Boundary terms in a cluster bound for the extended Hubbard model on the diamond lattice at n = 1

Spin-½ electrons move on an infinite three-dimensional lattice with sites A and B in each cell. Each cell's bonds, with the far end's cell offset in brackets, are A–B, B–A(1,0,0), B–A(0,1,0), B–A(0,0,1). Each site has four bonds.

  H = Σ_bonds [−t T_ij + V q_i q_j] + Σ_sites (U/2) q_i²,

with T_ij = Σ_σ (c†_iσ c_jσ + h.c.) and q_i = n_i − 1. Here t = 1, V = −0.5 and U = 4. There is n = 1 electron per site, and e is the ground-state energy per site.

Take the cluster A001 B001 B010 A011 B100 A101, with sites numbered 1 to 6 in that order. Sites are named by position, so B100 is site B of cell (1,0,0). Which equalities between the means of equivalent operators raise its lower bound on e most, once the weights of H's own terms are optimized?

Bounds are rounded outwards (lower ones down, upper ones up). Gaps and percentages come from the printed numbers.

Averaging a ground state over the lattice's symmetries keeps its energy and gives equivalent terms equal means. All sites are equivalent. So if a cluster operator h has the same total coefficient, for each type of term, as one cell of H, then 2e = ⟨h⟩, which is at least the lowest level λ of h over all sectors of particle number and Sᶻ. Particle–hole symmetry makes a chemical potential unnecessary. A cluster's means refer to the lowest state of h, or to a mixture if there are several. The cluster has the bonds 12 24 26 34 56. Equal weights give
  h = −0.8(T_12 + T_24 + T_26 + T_34 + T_56) + (2/3)(q_1² + q_2² + q_3² + q_4² + q_5² + q_6²) − 0.4(q_1 q_2 + q_2 q_4 + q_2 q_6 + q_3 q_4 + q_5 q_6),
and e ≥ −1.7629. The largest sector has 400 states. Some of the means that should agree are (uncertified)
  q_1² 0.278, q_2² 0.359, q_3² 0.277, q_4² 0.319;
  T_12 1.463, T_24 0.804, T_34 1.617;
  q_1 q_2 −0.185, q_2 q_4 −0.059, q_3 q_4 −0.223.
The optimized weights round to
  h = −1.28 T_12 − 2.64(T_24 + T_26)/2 − 0.08(T_34 + T_56)/2 + 0.14 q_1² + 3.32 q_2² − 0.03(q_3² + q_5²)/2 + 0.57(q_4² + q_6²)/2 − 0.69 q_1 q_2 − 1.31(q_2 q_4 + q_2 q_6)/2.
With 0, 1, 2, … electrons the lowest levels are about 2.00, −0.87, −2.59, −2.72, −2.826, −2.831, −2.831, −2.831, −2.826, −2.72, −2.59, −0.87, 2.00. The proved minimum gives e ≥ −2.8310/2 = −1.4155.

Upper bounds come from trial states. Uncorrelated sites, filled at random so as to minimize just the on-site terms, have energy 0. A Hartree–Fock state (local spins up to 0.33, hardly any net spin) gives e ≤ −0.7951. Separate rods holding 3/4 of the bonds, in matrix-product states of bond dimension 50, give e ≤ −0.6543. A gap is the distance from a lower bound to −0.7951, relative to the energy 0.7951 gained over the uncorrelated sites.

If operators F and G are equivalent in the lattice, a multiple of F − G may be added to h, and the best one forces ⟨F⟩ = ⟨G⟩. Below, operators are averaged over the permutations generated by (3 5)(4 6). We write S_i for the spin at i, X_ij = Σ_σ (c†_iσ c_jσ + h.c.)(n_i,−σ − ½), Y_ij = Σ_σ (c†_iσ c_jσ + h.c.)(n_i,−σ − n_j,−σ)² and S_ij = ½ c†_i σ c_j + h.c. (σ being the Pauli matrices). For the five types of operator whose means disagree most, among simple ones on up to three orbitals, imposing just the most violated relation gives
  T_36 − T_13, with mean 0.333: e ≥ −1.4105;
  Y_36 − Y_13, with mean 0.264: e ≥ −1.4117;
  S_3·S_14 − S_4·S_25, with mean 0.245: e ≥ −1.4054;
  q_2² T_36 − q_4² T_13, with mean 0.149: e ≥ −1.4077;
  X_35 − X_32, with mean 0.130: e ≥ −1.4152.
Each step below makes such trials and keeps the best, reoptimizing all coefficients. An arrow is a translation, and ~ another symmetry.
step | F | G | their sites | ⟨F⟩, ⟨G⟩ before | both after | lower bound | its rise as a share of the starting gap
1 | S_3·S_14 | S_4·S_25 | B010 A001 A011 ~ A011 B001 B100 | 0.326, 0.081 | 0.139 | −1.4054 | 1.6%
2 | S_4·S_35 | S_1·S_23 | A011 B010 B100 ~ A001 B001 B010 | 0.270, 0.097 | 0.124 | −1.3994 | 1.0%
3 | S_3·S_46 | S_4·S_35 | B010 A011 A101 ~ A011 B010 B100 | 0.233, 0.124 | 0.146 | −1.3908 | 1.4%
4 | X_14 | X_35 | A001 A011 ~ B010 B100 | 0.073, −0.081 | 0.067 | −1.3899 | 0.1%
5 | X_35 | X_32 | B010 B100 ~ B010 B001 | 0.067, −0.008 | 0.027 | −1.3840 | 1.0%
6 | S_4·S_23 | S_2·S_14 | A011 B001 B010 ~ B001 A001 A011 | −0.249, −0.297 | −0.279 | −1.3757 | 1.3%
7 | Y_36 | Y_13 | B010 A101 ~ A001 B010 | −0.252, −0.423 | −0.342 | −1.3749 | 0.1%
8 | X_41 | X_23 | A011 A001 ~ B001 B010 | 0.041, −0.001 | 0.002 | −1.3731 | 0.3%
9 | q_4² T_13 | q_4² T_36 | A011 A001 B010 ~ A011 B010 A101 | −0.142, −0.190 | −0.166 | −1.3726 | 0.1%

At step 6 the largest mismatch, 0.135 between Y_36 and Y_13, would have gained 0.0009, against 0.0083 for the one kept.

Optimizing the weights of H's terms imposes 7 relations and gives −1.4155. Whole families, with P_ij = c†_i↑ c†_i↓ c_j↓ c_j↑ + h.c. and R_kij = c†_k↑ c†_k↓ (c_i↓ c_j↑ + c_j↓ c_i↑) + h.c., add to that:
family | more relations | lower bound | share of that gap closed
+ q_k² S_i·S_j | 21 | −1.3752 | 6.5%
+ S_k·S_ij | 8 | −1.3795 | 5.8%
+ X_ij | 5 | −1.3801 | 5.7%
+ q_k² T_ij | 13 | −1.3867 | 4.6%
+ S_i·S_j | 6 | −1.3876 | 4.5%
+ R_kij | 8 | −1.3885 | 4.4%
+ q_k T_ij | 8 | −1.3894 | 4.2%
+ P_ij | 6 | −1.4004 | 2.4%
+ Y_ij | 3 | −1.4032 | 2.0%
+ q_i q_j | 4 | −1.4057 | 1.6%
+ q_i² q_j² | 6 | −1.4074 | 1.3%
+ T_ij | 1 | −1.4105 | 0.8%
+ the families on up to two orbitals together | 31 | −1.3680 | 7.7%
+ the families on up to three orbitals together | 89 | −1.3623 | 8.6%
The first eight families' largest mismatches at the optimized weights are q_1² S_2·S_4 −0.018 against q_2² S_3·S_4 −0.087; S_3·S_14 0.326 against S_4·S_25 0.081; X_35 0.121 against X_32 −0.009; q_2² T_36 −0.105 against q_4² T_13 −0.254; S_1·S_2 −0.192 against S_3·S_4 −0.305; R_435 −0.059 against R_123 −0.164; q_1 T_23 0.180 against q_4 T_35 0.056; P_23 −0.001 against P_14 −0.050.
The last row took 6 s from a warm start, and the nine chosen relations reach 81% of its gain over their starting point.

The gap 0.5672 of the best bound splits among the terms of H by the difference of their uncertified means:
term | coefficient per site | mean in the bound | in the best trial state | part of the gap
q_i² | 2 | 0.3289 | 0.2887 | −0.0804
T_ij | −2 | 1.0525 | 0.7186 | 0.6678
q_i q_j | −1 | −0.0848 | −0.0645 | −0.0203
These approximate parts add up to 0.5671.

Result: −1.3623 ≤ e ≤ −0.7951, a gap of 71%. The lower bound comes from adding the families on up to three orbitals together, by a separate certificate that is not shown.